Finite-size gap criteria for a qubit chain with a deformed, magnetized cluster state

On an infinite chain with the states |0⟩, |1⟩, Ω has amplitudes ⋯A(s₁)A(s₂)⋯, where
A(0) = [[0,0], [1,1]]
A(1) = [[3,−6], [0,0]]
In H = Σhᵢ, each h projects 3 adjacent sites on the kernel of their density matrix in Ω. Bound the bulk gap Δ.

All bounds are rounded outwards (lower ones down, upper ones up). The percentage width comes from the printed bounds, as does the percentage after “at least”, which is rounded down.

The entries of A(s₁)A(s₂)A(s₃) give the 3-site states that occur in Ω:
(1,1): −6|100⟩ − 18|101⟩ − 18|110⟩ + 27|111⟩
(1,2): −6|100⟩ + 36|101⟩ − 18|110⟩ − 54|111⟩
(2,1): |000⟩ + 3|001⟩ − 6|010⟩ + 9|011⟩
(2,2): |000⟩ − 6|001⟩ − 6|010⟩ − 18|011⟩
They span 4 of 8 dimensions. Products of length 2 span all 2×2 matrices and 3 sites have exactly 4 zero-energy states. So on any longer stretch those differ only by their end indices, and Ω is the infinite chain's only one. The range of h is the orthogonal complement, spanned by these orthogonal vectors (squared norms in brackets):
φ₁ = 6|000⟩ + |010⟩ (37)
φ₂ = 3|001⟩ − |011⟩ (10)
φ₃ = 3|100⟩ − |110⟩ (10)
φ₄ = 3|101⟩ + 2|111⟩ (13)

H² is H plus anticommutators, and only those of overlapping terms can be negative. Projectors obey {h₁,h₂} ≥ −c(h₁ + h₂), where c² is the largest eigenvalue x < 1 of h₁h₂. Its distinct blocks with such an x above 0, with the inner products of the unnormalized vectors:
φ₁|0⟩, φ₂|0⟩ against |0⟩φ₁, |0⟩φ₃: [[36,3], [3,1]]; (136900x − 729)(x − 1) = 0; x = 729/136900
φ₁|1⟩, φ₂|1⟩ against |0⟩φ₂, |0⟩φ₄: [[18,3], [−3,−2]]; (48100x − 729)(x − 1) = 0; x = 729/48100
φ₃|1⟩, φ₄|1⟩ against |1⟩φ₂, |1⟩φ₄: [[9,−3], [−3,4]]; (16900x − 729)(x − 1) = 0; x = 729/16900
So c ≤ 27/130, and likewise 0 at distance 2: H² ≥ (1 − 2Σc)H gives Δ ≥ 38/65.

Finite-size criteria. Let εₘ be the least nonzero level of m consecutive terms. Here ε₉ ≥ 0.6609, so for weights wⱼ the translates of (Σwⱼhⱼ)² sum to at least ε₉(Σwⱼ)²H/9, by Cauchy–Schwarz. That sum counts the products of terms n apart with weight qₙ = Σwⱼwⱼ₊ₙ. Compared with q₂H², it lacks only products of commuting terms, which are ≥ 0, and h² = h and {h,h′} ≤ h² + h′² bound its excess.
Knabe's flat weights: w = (1, 1, 1, 1, 1, 1, 1, 1, 1), q = (9, 8, 7, 6, 5, 4, 3, 2, 1), so 7H² + 4H ≥ (9²/9)·0.6609H, and Δ ≥ 0.2783.
Gosset and Mozgunov's j(m + 1 − j): w = (9, 16, 21, 24, 25, 24, 21, 16, 9), q = (3333, 3168, 2772, 2240, 1659, 1104, 634, 288, 81), so 2772H² + 1353H ≥ (165²/9)·0.6609H, and Δ ≥ 0.233.

The transfer map E(X) = ΣA(s)XA(s)ᵀ is [[9,−18,−18,36], [0,0,0,0], [0,0,0,0], [1,1,1,1]] on X₁₁,X₁₂,X₂₁,X₂₂. From x²(x² − 10x − 27) = 0 its top eigenvalue is λ = 5 + 2√13, with left eigenvector L = [[1,−1.211], [−1.211,3.211]] and right R = diag(1, 0.08920). The next in modulus is −2.21, so the correlation length is 0.585.

Upper bound. Superpose, with phases zˣ = e^(ikx), the states in which site x has B in place of A, where B(0) = e₂₁ + e₂₂, B(1) = 0 in matrix units eᵢⱼ. A term of H feels only the copies with B under it, and each φ contributes (from unrounded λ, L and R, here and below):
φ | N = ⟨φ|BAA + zABA + z²AAB⟩ | tr(N†LNR)/‖φ‖²
φ₁ | 6ze₂₁ + 6ze₂₂ | 3.403
φ₂ | 9ze₂₁ − 18ze₂₂ | 35.29
φ₃ | −18ze₁₁ − 18ze₁₂ | 35.29
φ₄ | −54ze₁₁ + 108ze₁₂ | 304.3
The sum 378.3, over λ³tr(LR) = 2342, is the energy per site: 0.1615 at k = π. Less their component 0.223 along Ω, copies 0,1,2,3 sites apart overlap by 0.173, −0.0313, 0.00567, −0.00103, and the Fourier sum of all overlaps is the squared norm per site, 0.2496. So Δ ≤ 0.648. The single mode Σₓe^(ikx)(Oₓ − ⟨O⟩)Ω with O = |0⟩⟨0| and k = π gives 0.648. Optimizing B on 1, 2, 3, 4, 5, 6 sites (4, 8, 16, 32, 64, 128 parameters, 0.09 s) gives Δ ≤ 0.645374, 0.645372, 0.645372, 0.645372, 0.645372, 0.645372 at k = π.

The lower bounds from each length follow. A semidefinite program also finds a γ for which H² − γH splits into positive m-term pieces and positive distant products, so Δ ≥ γ.
m | largest matrix | εₘ ≥ | Knabe | Gosset–Mozgunov | unknowns in the program | γ | seconds
3 | 8 | 0.7312 | none | none | 24 | 0.6437 | 0.02
4 | 16 | 0.7022 | none | none | 112 | 0.645367 | 0.04
5 | 32 | 0.6860 | none | none | – | not run | <0.01
6 | 64 | 0.6758 | 0.0137 | none | – | not run | 0.01
7 | 128 | 0.6691 | 0.136 | 0.0286 | – | not run | 0.04
8 | 256 | 0.6643 | 0.219 | 0.150 | – | not run | 0.1
9 | 512 | 0.6609 | 0.2783 | 0.233 | – | not run | 1

So 0.645367 ≤ Δ ≤ 0.645372, a width of under 0.001% of the upper bound. The level ε₉ exceeds Δ by at least 2.4%.

Multiplying A(1) by t and rebuilding h gives these brackets, from γ on 4 terms and B on 5 sites:
t | correlation length | Δ
1/3 | 0.910 | 0.399 to 0.401
1/2 | 0.847 | 0.435 to 0.436
1 | 0.585 | 0.645 to 0.646
2 | 0.373 | 0.863 to 0.864
3 | 0.295 | 0.932 to 0.933